Ground-state conditions on ⟨Z⟩ for the spin-1/2 XY model in a field on the frustrated bilayer square-octagon lattice, J = (1, 1, 1, 1, 1), h = 4

Spins 1/2 with Pauli matrices X, Y, Z sit on the infinite frustrated bilayer square-octagon lattice. Its 2D cell has eight sites (A1 to A8), and A5(0,−1) is A5 shifted by (0,−1) cells. Each cell's 28 bonds form five symmetry classes:
class 1, J₁ = 1: A1–A2, A1–A8, A2–A5, A3–A4, A3–A7, A4–A6, A5–A8, A6–A7 (in a layer, making squares)
class 2, J₂ = 1: A1–A5(0,−1), A2–A8(−1,0), A3–A6(−1,0), A4–A7(0,1) (in a layer, making dimers)
class 3, J₃ = 1: A1–A7, A2–A3, A4–A5, A6–A8 (rungs, making dimers)
class 4, J₄ = 1: A1–A3, A1–A6, A2–A4, A2–A7, A3–A5, A4–A8, A5–A6, A7–A8 (diagonals between the layers, making squares)
class 5, J₅ = 1: A1–A4(0,−1), A2–A6(−1,0), A3–A8(−1,0), A5–A7(0,1) (diagonals between the layers, making dimers)
H = Σ J (XᵢXⱼ + YᵢYⱼ) − h Σ Zᵢ counts each bond once, with h = 4. Bound m, the mean of ⟨Z⟩ over the sites, from both sides, for every periodic state that has the least energy per site, e.

Bounds and ranges are rounded outwards (lower ends down, upper ends up), and a tiny safety margin can shift even round values. Widths and percentages come from the printed numbers.

Let t₁, t₂, t₃, t₄, t₅ be the means of ⟨XX + YY⟩ over each class and m that of ⟨Z⟩ over the sites. Then e = t₁ + 0.5 t₂ + 0.5 t₃ + t₄ + 0.5 t₅ − 4m. Averaged over spin rotations about z, a bond has ⟨XX⟩ = ⟨YY⟩ = t/2. A ground state is stationary, ⟨[H, O]⟩ = 0 for any local O. It is also stable, ⟨P†[H, P]⟩ ≥ 0, as no local operator P can lower its energy (Bratteli–Kishimoto–Robinson). Both conditions are linear in the state, so they survive averaging over symmetries.

Call A1 site 0 and its neighbours A2, A8, A5(0,−1), A7, A3, A6, A4(0,−1) sites 1 to 7. Then
  [H, X₀]/2i = −4Y₀ − Z₀Y₁ − Z₀Y₂ − Z₀Y₃ − Z₀Y₄ − Z₀Y₅ − Z₀Y₆ − Z₀Y₇
  [H, Y₀]/2i = 4X₀ + Z₀X₁ + Z₀X₂ + Z₀X₃ + Z₀X₄ + Z₀X₅ + Z₀X₆ + Z₀X₇
For P = aX₀ + ibY₀, stability reads a²(4m − t₁ − 0.5 t₂ − 0.5 t₃ − t₄ − 0.5 t₅) + 2ab(−4) + b²(4m − t₁ − 0.5 t₂ − 0.5 t₃ − t₄ − 0.5 t₅) ≥ 0 for all real a and b. In particular a = ±b gives 8m − 2t₁ − t₂ − t₃ − 2t₄ − t₅ − 8 ≥ 0 and 8m − 2t₁ − t₂ − t₃ − 2t₄ − t₅ + 8 ≥ 0.

Any state bounds e from above. These repeat a unit along the given cell vectors, perhaps with commuting or disjoint gates on top, so that interval arithmetic can evaluate them on the infinite lattice.
optimized unit | repeated by | e ≤
16 unentangled spins | (1,1) (1,−1) | −4.1 + 10⁻⁶
16 spins with 56 commuting gates exp(−iθSᶻSᶻ), one a bond, in local axes | (1,1) (1,−1) | −4.1203
one 16-site cluster | (1,1) (1,−1) | −4.1200
one 16-site cluster joined by three 4-site gates | (1,1) (1,−1) | −4.1260

The matrix ⟨P†Q⟩ over any list of operators is positive semidefinite in every state. A ground state averaged over symmetries keeps its energy, so entries can be equated under translations and 16 point operations, and many vanish or coincide by spin symmetries and time reversal. Optimizing over the remaining entries, or moments, is a semidefinite program, whose dual certificate is verified in interval arithmetic. The list is centred on A1, with 1 included, and reach is the sum of an operator's sites' distances from the centre, in bonds. This positivity uses X, Y, Z to reach 2 (54); H's own bond strings to reach 2 (32); other Pauli strings on bonds to reach 2 (112); products of spins two steps apart to reach 2 (198). Stability uses X, Y, Z to reach 1 (24); bond strings to reach 1 (63). The equations come from those short products O of two listed operators whose commutator needs no new moment. Each row minimizes and maximizes m, and also e where no trial energy is assumed.
row | constraints | moments | equations | m | width, of the possible 2 | e | seconds for m
1 | positivity, and e at most the unentangled state's | 1214 | 0 | 0.555 to 0.901 | 17% | ≥ −4.1716 | 5
2 | positivity, and e at most the best trial state's | 1214 | 0 | 0.590 to 0.867 | 14% | ≥ −4.1716 | 5
3 | positivity and stationarity, with no trial state | 1214 | 25 | −1.000 to 1.000 | 100% | −4.1715 to 4.8387 | 2
4 | row 3, and stability for P on one site | 1214 | 25 | 0.462 to 1.000 | 27% | −4.1715 to −3.9999 | 4
5 | row 3, and stability for sums of one-site operators | 1214 | 25 | 0.611 to 1.000 | 19% | −4.1715 to −3.9999 | 4
6 | row 5, with bond strings in those sums | 1214 | 25 | 0.643 to 1.000* | 18% | −4.1715 to −3.9999* | 24
7 | row 6 without stationarity | 1214 | 0 | 0.643 to 1.000* | 18% | −4.1716 to −3.9108* | 27
8 | row 6, and e at most the best trial state's | 1214 | 25 | 0.654 to 0.867* | 11% | ≥ −4.1715 | 25
9 | row 8 with longer lists | 3372 | 105 | 0.654 to 0.867* | 11% | ≥ −4.1715 | 61

A * marks a valid bound from a solve that stopped short. A row inherits any bound of a row whose constraints it includes, where that is tighter than its own solve gave. Row 9 takes X, Y, Z to reach 3 (102); H's own bond strings to reach 4 (90); other Pauli strings on bonds to reach 3 (280) for positivity and X, Y, Z to reach 2 (54) for stability. With no wavefunction at all, the conditions prove e ≤ −3.9999, which is weaker than even the unentangled state.

The rows' certificates aren't printed. Row 3 gives the best lower bound on e, and a trial state the best upper one. So −4.1715 ≤ e ≤ −4.1260, which is 0.0260 to 0.0715 below the unentangled state's −4.1. Diagonalizing 16 sites with periods (1,1) (1,−1) gives an uncertified −4.1773, which the lower bound rules out for the infinite lattice.
The result is 0.654 ≤ m ≤ 0.867, from row 8. The unentangled state has 0.800, and the best trial state has 0.756. Row 8 also bounds other symmetry-averaged means:
mean | proved range
t₁ | −0.616 to −0.162 (valid, but the solve stopped short)
t₂ | −0.611 to −0.196 (valid, but the solve stopped short)
t₃ | 0.174 to 0.592 (valid, but the solve stopped short)
XX on A1–A5 (2 steps apart) | 0.023 to 0.304 (valid, but the solve stopped short)
XX on A1–A4 (2 steps apart) | 0.007 to 0.309 (valid, but the solve stopped short)
XX on A1–A1(1,0) (3 steps apart) | −0.305 to −0.074 (valid, but the solve stopped short)

At other fields, row 6 needs no trial state to give:
h | m | e | width of e's range, relative to its lower end
5 | 0.888 to 1.000 | −5.0001 to −4.9999 | 0.0040%
6 | 0.999 to 1.000 | −6.0001 to −5.9994 | 0.012%
8 | 0.999 to 1.000 | −8.0001 to −7.9999 | 0.0025%
The rows for h = 1, 2 and 3 are left out, as the solver stopped short there.